Density-matrix bounds for lithioethylene (LiCHCH₂) as the orbital space grows

The model geometry is planar Cs, with these bond lengths in Å: C1–C2 1.35; Li–C2 1.91; C1–H1 1.10; C1–H2 1.10; C2–H3 1.10. Angles: Li–C2–C1 104°, H1–C1–C2 126°, H2–C1–C2 123°, H3–C2–C1 113°. Dihedral: H1–C1–C2–Li 180°. H(M) is the Coulomb Hamiltonian of 10 electrons in the 5 highest filled orbitals of restricted Hartree–Fock/cc-pVDZ and the first M − 5 of their MP2 natural virtual orbitals, with 4 inner orbitals (4 a′) kept full. This finite model is defined by its integrals in double precision, and its lower bounds say nothing about the continuum.

Orbitals (Cs labels; main atomic weights; outer means beyond the valence shells):
1 (a′): σ(C–C, C–H); C1 2p 25%, C2 2s 20%, H2 1s 14%
2 (a′): σ(C1–H1); C1 2p 46%, H1 1s 22%, C2 2p 19%
3 (a′): σ(C–C, C–H); C2 2p 33%, C1 2p 29%, H3 1s 17%
4 (a″): π(C1–C2); C1 2p 55%, C2 2p 42%
5 (a′): σ(Li–C2); C2 2p 60%, C2 2s 10%
6 (a″): π*(C1–C2); C2 2p 55%, C1 2p 44%
7 (a′): σ*(Li–C, C–H); Li 2s 18%, C1 2p 17%, Li 2p 12%, non-valence 22%
8 (a′): σ*(C1–C2, C2–H3); C2 2p 40%, H3 1s 30%
9 (a′): σ*(C1–H2); H2 1s 30%, C1 2p 23%, C1 2s 9%, non-valence 17%
10 (a′): σ*(C1–C2, C1–H1); C1 2p 30%, H1 1s 25%, C2 2s 13%, non-valence 10%
11 (a″): outer

E(M) is its lowest singlet eigenvalue, in millihartree (mEh) from the Hartree–Fock determinant Φ, at −84.8710 hartree. How tight are the lower bounds at M = 6, 7, 8, 10 and 11, and does a bound for one space hold in the next?

Energy bounds are rounded outwards (lower ones down, upper ones up), and the tabulated MP2, CCSD and CCSD(T) energies towards E. The gaps and percentages that follow come from the printed numbers, and are rounded up where marked ≤.

⟨H⟩ is linear in the one- and two-electron density matrices (the moments), so its minimum under conditions that every state obeys is a lower bound, here certified in interval arithmetic. The minimizing moments are called the optimum. With annihilators a, occupations n = a†a and their total N, ⟨B†B⟩ ≥ 0 for any linear combination B of monomials aa (D), a†a† (Q) or a†a (G). For aaa (T1) or a†aa (T2), the three-electron terms cancel in ⟨B†B + BB†⟩ ≥ 0. The moments are spin-invariant, and obey the sum rules ⟨X(N − 10)⟩ = ⟨XS_z⟩ = 0 for X = 1 or a†a.

The MP2 occupations of orbitals 6 to 11 are 0.042, 0.020, 0.018, 0.015, 0.015, 0.012. Full CI gives the trial states Ψ, which are numerically exact.
M | determinants | totally symmetric singlet functions | distinct moments | E ≤
6 | C(6,5)² = 36 | 13 | 204 | −24.5869
7 | C(7,5)² = 441 | 106 | 365 | −38.3335
8 | C(8,5)² = 3,136 | 616 | 616 | −56.3357
10 | C(10,5)² = 63,504 | 9,996 | 1,526 | −90.34
11 | C(11,5)² = 213,444 | 30,744 | 2,041 | −103.96

Lower bounds, each with its gap over the correlation energy −E(M) and its seconds (– was not run):
M | DQ | DQG | DQG+T1 | DQG+T1+T2
6 | −24.5870 (≤ 0.00041%, 0.04) | −24.5870 (≤ 0.00041%, 0.07) | −24.5870 (≤ 0.00041%, 0.1) | −24.5870 (≤ 0.00041%, 0.5)
7 | −95.8 (150%, 0.07) | −39.729 (3.6%, 0.2) | −39.043 (1.9%, 0.4) | −38.3573 (0.062%, 2.2)
8 | −247.7 (340%, 0.2) | −61.70 (9.5%, 0.4) | −58.96 (4.7%, 1.1) | −56.4706 (0.24%, 5.1)
10 | −1011 (1019%, 1.7) | −112.4 (24%, 2.3) | −98.85 (9.4%, 4.9) | –
11 | −1084 (943%, 3.5) | −131.6 (27%, 3.7) | −115.70 (11%, 9.7) | –
At M = 6 there are only two holes, for which Q is exact.

At M = 7 (moments are uncertified), the DQG optimum violates T1, for example on orbitals 4 [π(C1–C2)], 5 [σ(Li–C2)], 6 [π*(C1–C2)] and 7 [σ*(Li–C, C–H)]. Take B₁ = a₅↑a₄↓a₄↑, B₂ = a₆↓a₆↑a₅↑ and B₃ = a₇↓a₇↑a₅↑ (braces are anticommutators).
rounded mean of | Ψ | DQG
{B₁†, B₁} = n₄↑n₄↓n₅↑ + (1−n₄↑)(1−n₄↓)(1−n₅↑) = 1 − n₄↑ − n₄↓ − n₅↑ + n₄↑n₄↓ + n₄↑n₅↑ + n₄↓n₅↑ | 0.9626 | 0.9646
{B₂†, B₂} = n₅↑n₆↑n₆↓ + (1−n₅↑)(1−n₆↑)(1−n₆↓) | 0.0325 | 0.0307
{B₃†, B₃} = n₅↑n₇↑n₇↓ + (1−n₅↑)(1−n₇↑)(1−n₇↓) | 0.0017 | 0.0010
{B₁†, B₂} = [n₅↑ + (1−n₅↑)]a†₄↑a†₄↓a₆↓a₆↑ = a†₄↑a†₄↓a₆↓a₆↑ | −0.1630 | −0.1668
{B₁†, B₃} = [n₅↑ + (1−n₅↑)]a†₄↑a†₄↓a₇↓a₇↑ = a†₄↑a†₄↓a₇↓a₇↑ | −0.0048 | 0.0028
{B₂†, B₃} = [n₅↑ + (1−n₅↑)]a†₆↑a†₆↓a₇↓a₇↑ = a†₆↑a†₆↓a₇↓a₇↑ | 0.0031 | 0.0023
For B = B₁ + 5B₂ − 6B₃, the last column gives ⟨B†B + BB†⟩ = 0.9646 + 25×0.0307 + 36×0.0010 − 10×0.1668 − 12×0.0028 − 60×0.0023 = −0.0715, against 0.0779 in Ψ. Alone, this 3×3 block gives E ≥ −39.675, closing 3.9% of the gap.

At M = 7, the DQG optimum violates T2, for example on orbitals 4 [π(C1–C2)], 6 [π*(C1–C2)] and 7 [σ*(Li–C, C–H)]. Take B₁ = a†₄↓a₇↑a₆↑, B₂ = a†₆↓a₇↑a₄↑ and B₃ = a†₇↓a₆↑a₄↑.
rounded mean of | Ψ | DQG
{B₁†, B₁} = (1−n₄↓)n₆↑n₇↑ + n₄↓(1−n₆↑)(1−n₇↑) = n₄↓ − n₄↓n₆↑ − n₄↓n₇↑ + n₆↑n₇↑ | 0.9608 | 0.9634
{B₂†, B₂} = n₄↑(1−n₆↓)n₇↑ + (1−n₄↑)n₆↓(1−n₇↑) | 0.0321 | 0.0300
{B₃†, B₃} = n₄↑n₆↑(1−n₇↓) + (1−n₄↑)(1−n₆↑)n₇↓ | 0.0020 | 0.0009
{B₁†, B₂} = −[n₇↑ + (1−n₇↑)]a†₆↑a†₆↓a₄↓a₄↑ = −a†₆↑a†₆↓a₄↓a₄↑ | 0.1630 | 0.1668
{B₁†, B₃} = [n₆↑ + (1−n₆↑)]a†₇↑a†₇↓a₄↓a₄↑ = a†₇↑a†₇↓a₄↓a₄↑ | −0.0048 | 0.0028
{B₂†, B₃} = −[n₄↑ + (1−n₄↑)]a†₇↑a†₇↓a₆↓a₆↑ = −a†₇↑a†₇↓a₆↓a₆↑ | −0.0031 | −0.0023
For B = B₁ − 5B₂ − 5B₃, the last column gives ⟨B†B + BB†⟩ = 0.9634 + 25×0.0300 + 25×0.0009 − 10×0.1668 − 10×0.0028 − 50×0.0023 = −0.0751, against 0.0763 in Ψ. Alone, this 3×3 block gives E ≥ −39.657, closing 5.2% of the gap.

At M = 8, the DQG optimum violates T1, for example on orbitals 3 [σ(C–C, C–H)], 5 [σ(Li–C2)], 7 [σ*(Li–C, C–H)] and 8 [σ*(C1–C2, C2–H3)]. Take B₁ = a₅↑a₃↓a₃↑ and B₂ = a₈↓a₇↑a₅↑.
rounded mean of | Ψ | DQG
{B₁†, B₁} = n₃↑n₃↓n₅↑ + (1−n₃↑)(1−n₃↓)(1−n₅↑) = 1 − n₃↑ − n₃↓ − n₅↑ + n₃↑n₃↓ + n₃↑n₅↑ + n₃↓n₅↑ | 0.9842 | 0.9848
{B₂†, B₂} = n₅↑n₇↑n₈↓ + (1−n₅↑)(1−n₇↑)(1−n₈↓) | 0.0016 | 0.0001
{B₁†, B₂} = [n₅↑ + (1−n₅↑)]a†₃↑a†₃↓a₈↓a₇↑ = a†₃↑a†₃↓a₈↓a₇↑ | −0.0145 | −0.0229
In the last column the cross term's size exceeds the Cauchy–Schwarz limit √(0.9848×0.0001) = 0.0099. For B = B₁ + 27B₂, ⟨B†B + BB†⟩ = 0.9848 + 729×0.0001 − 54×0.0229 = −0.1789, against 1.3676 in Ψ. Alone, this 2×2 block gains next to nothing.

At M = 10, the DQG optimum violates T1, for example on orbitals 1 [σ(C–C, C–H)], 4 [π(C1–C2)], 5 [σ(Li–C2)] and 6 [π*(C1–C2)]. Take B₁ = a₆↑a₅↓a₅↑, B₂ = a₆↑a₁↓a₁↑ and B₃ = a₆↑a₄↓a₄↑.
rounded mean of | Ψ | DQG
{B₁†, B₁} = n₅↑n₅↓n₆↑ + (1−n₅↑)(1−n₅↓)(1−n₆↑) = 1 − n₅↑ − n₅↓ − n₆↑ + n₅↑n₅↓ + n₅↑n₆↑ + n₅↓n₆↑ | 0.0340 | 0.0327
{B₂†, B₂} = n₁↑n₁↓n₆↑ + (1−n₁↑)(1−n₁↓)(1−n₆↑) | 0.0294 | 0.0292
{B₃†, B₃} = n₄↑n₄↓n₆↑ + (1−n₄↑)(1−n₄↓)(1−n₆↑) | 0.0021 | 0.0015
{B₁†, B₂} = [n₆↑ + (1−n₆↑)]a†₅↑a†₅↓a₁↓a₁↑ = a†₅↑a†₅↓a₁↓a₁↑ | 0.0017 | 0.0030
{B₁†, B₃} = [n₆↑ + (1−n₆↑)]a†₅↑a†₅↓a₄↓a₄↑ = a†₅↑a†₅↓a₄↓a₄↑ | 0.0041 | 0.0070
{B₂†, B₃} = [n₆↑ + (1−n₆↑)]a†₁↑a†₁↓a₄↓a₄↑ = a†₁↑a†₁↓a₄↓a₄↑ | 0.0041 | 0.0071
For B = B₁ + B₂ − 4B₃, the last column gives ⟨B†B + BB†⟩ = 0.0327 + 0.0292 + 16×0.0015 + 2×0.0030 − 8×0.0070 − 8×0.0071 = −0.0209, against 0.0348 in Ψ. Alone, this 3×3 block gains next to nothing.

The best bounds enclose the fall in E at each step. The last two columns name the first trial state that lies below the smaller space's lower bound.
step | at least | at most | undercuts DQG | undercuts DQ
6 → 7 | −24.5870 − (−38.3335) = 13.7465 | −24.5869 − (−38.3573) = 13.7704 | M = 7 | M = 7
7 → 8 | −38.3573 − (−56.3357) = 17.9784 | −38.3335 − (−56.4706) = 18.1371 | M = 8 | M = 11
8 → 10 | −56.4706 − (−90.34) = 33.8694 | −56.3357 − (−98.85) = 42.5143 | M = 10 | none here
10 → 11 | −98.85 − (−103.96) = 5.11 | −90.34 − (−115.70) = 25.36 | none here | none here
So a bound does not carry over: the best one for M = 6, 7, 8 or 10 is provably false in the next space.

Floating-point approximations, and the side of E(M) on which the bounds put them:
M | MP2 | CCSD | CCSD(T)
6 | −14.2 above | −24.5870 undecided | −24.5870 undecided
7 | −26.8 above | −38.144 above | −38.257 above
8 | −44.2 above | −55.92 above | −56.170 above
10 | −73.4 above | −89.53 above | −90.04 above
11 | −87.4 above | −102.61 above | −103.56 above
With all 48 virtual orbitals, MP2 gives −225.9.